Handy–Bessis bounds for the well 0.5 exp(2x) + exp(x) − 2 exp(−2x) + 0.25 exp(−3x)

A particle on the whole line has H = ½p² + V, with V = 0.5 exp(2x) + exp(x) − 2 exp(−2x) + 0.25 exp(−3x) and ħ = m = 1. Bound the lowest level, E₀.

Bounds, including derived ones, are rounded outwards (lower ones down, upper ones up). Widths and widening factors come from the printed numbers.

In z = eˣ the potential is 0.5z² + z − 2z⁻² + 0.25z⁻³, and a prime is d/dx = z d/dz. The lowest state has no node, so μₜ = ∫zᵗψ dx are the moments of a positive measure. For a test function h, (H − E)h = R with
  R = −0.5h″ + (0.5z² + z − 2z⁻² + 0.25z⁻³ − E)h.
At E = E₀, ∫Rψ dx = 0. Taking h = zᵗ for any integer t gives
  0.5μₜ₊₂ + μₜ₊₁ − [0.5t² + E]μₜ − 2μₜ₋₂ + 0.25μₜ₋₃ = 0
With μ₀ = 1, in terms of E, μ₁, μ₋₁, μ₂ and μ₋₂,
  μ₋₃ = 4E − 4μ₁ − 2μ₂ + 8μ₋₂
  μ₋₄ = −4 + 32E − 34μ₁ + 2μ₋₁ + 4Eμ₋₁ − 16μ₂ + 64μ₋₂
  μ₃ = μ₁ + 2Eμ₁ + 4μ₋₁ − 2μ₂ − 0.5μ₋₂
  μ₋₅ = −34 + 256E − 272μ₁ + 12μ₋₁ + 32Eμ₋₁ − 128μ₂ + 520μ₋₂ + 4Eμ₋₂

Their Hankel matrix must be positive, also when weighted by z. Where that fails, some h has R > 0, which the integral above forbids at E₀. At E = −17,
  h = z³ + 20z² − 20z + 7.2 − 0.93z⁻¹ + 0.04z⁻²
  h″ = 9z³ + 80z² − 20z − 0.93z⁻¹ + 0.16z⁻²
  R = 0.5z⁵ + 11z⁴ + 22.5z³ + 283.6z² − 325.265z + 81.74 + 29.695z⁻¹ − 18.8z⁻² + 3.66z⁻³ − 0.3125z⁻⁴ + 0.01z⁻⁵
R is positive for z > 0, with minimum 0.046 at z ≈ 0.185. As h > 0 too, the local energy E + R/h exceeds E, and E₀ > −17 (Barta).
The table has the best bounds found as more moments are used, each with an exactly checked h. Diagonalization guides the search for E. The interval's width is relative to the first excitation energy, E₁ − E₀ ≈ 7.93.

moments | matrix size | E₀ | width | seconds
z⁻³ to z³ | 4 | ≥ −18.8 | — | 0.03
z⁻⁴ to z⁴ | 5 | ≥ −18.6 | — | 0.03
z⁻⁵ to z⁵ | 6 | ≥ −16.3 | — | 0.04
z⁻⁶ to z⁶ | 7 | [−15.5, 0.5] | 2.0 | 0.08
z⁻⁷ to z⁷ | 8 | [−15.4, −12.4] | 0.38 | 0.06
z⁻⁸ to z⁸ | 9 | [−14.5, −12.6] | 0.24 | 0.07
z⁻¹⁰ to z¹⁰ | 11 | [−14.15, −13.58] | 0.072 | 0.09
z⁻¹² to z¹² | 13 | [−13.82, −13.62] | 0.025 | 0.1
z⁻¹⁴ to z¹⁴ | 15 | [−13.763, −13.727] | 0.0045 | 0.2
z⁻¹⁶ to z¹⁶ | 17 | [−13.757, −13.7443] | 0.0016 | 0.3

With moments from z⁻¹⁰ to z¹⁰: leaving out the matrix weighted by z widens the interval to [−14.4, −13.28], by a factor of 2.0.

E₀ is concave in the coefficient of z⁻² in V, with slope ⟨z⁻²⟩. The same method gives E₀ ≥ −15.023 at −2.05 and E₀ ≥ −12.559 at −1.95. The chords to E₀ ≤ −13.7443 at −2 put ⟨z⁻²⟩ in [23.7, 25.6], and diagonalization gives 24.6.

Let E* be the lowest level for V = 0.5 exp(2x) + exp(x) − exp(−2x) + 0.25 exp(−3x). With test functions h,
  R = −0.5h″ + (0.5z² + z − z⁻² + 0.25z⁻³ − E)h
  0.5μₜ₊₂ + μₜ₊₁ − [0.5t² + E]μₜ − μₜ₋₂ + 0.25μₜ₋₃ = 0
  μ₋₃ = 4E − 4μ₁ − 2μ₂ + 4μ₋₂
  μ₋₄ = −4 + 16E − 18μ₁ + 2μ₋₁ + 4Eμ₋₁ − 8μ₂ + 16μ₋₂
  μ₃ = μ₁ + 2Eμ₁ + 2μ₋₁ − 2μ₂ − 0.5μ₋₂
At E = −1.2,
  h = z³ + 500z² − 1500z + 1750 − 420z⁻¹ + 30z⁻²
  h″ = 9z³ + 2000z² − 1500z − 420z⁻¹ + 120z⁻²
  R = 0.5z⁵ + 251z⁴ − 253.3z³ − 1025z² + 489z + 1195.25 + 1361z⁻¹ − 2149z⁻² + 857.5z⁻³ − 135z⁻⁴ + 7.5z⁻⁵
R is positive for z > 0, with minimum 11 at z ≈ 0.354. Also h > 0, so E* > −1.2.
At E = 3,
  h = z⁴ + 1000z³ − 10000z² + 37000z − 49000 + 15000z⁻¹ − 1600z⁻² + 60z⁻³
  h″ = 16z⁴ + 9000z³ − 40000z² + 37000z + 15000z⁻¹ − 6400z⁻² + 540z⁻³
  R = 0.5z⁶ + 501z⁵ − 4011z⁴ + 1000z³ + 62499z² − 171999.75z + 171450 − 93570z⁻¹ + 66310z⁻² − 27700z⁻³ + 5350z⁻⁴ − 460z⁻⁵ + 15z⁻⁶
R is positive for z > 0, with minimum 730 at z ≈ 1.57. Here h changes sign at z ≈ 0.209 and 1.98. Kept only where h < 0, so that hR < 0, the test function is a trial state of energy below E, so E* < 3.
Moments from z⁻¹⁶ to z¹⁶ put E* in [−0.05327, −0.05289], and E* − E₀ in [13.6910, 13.7042].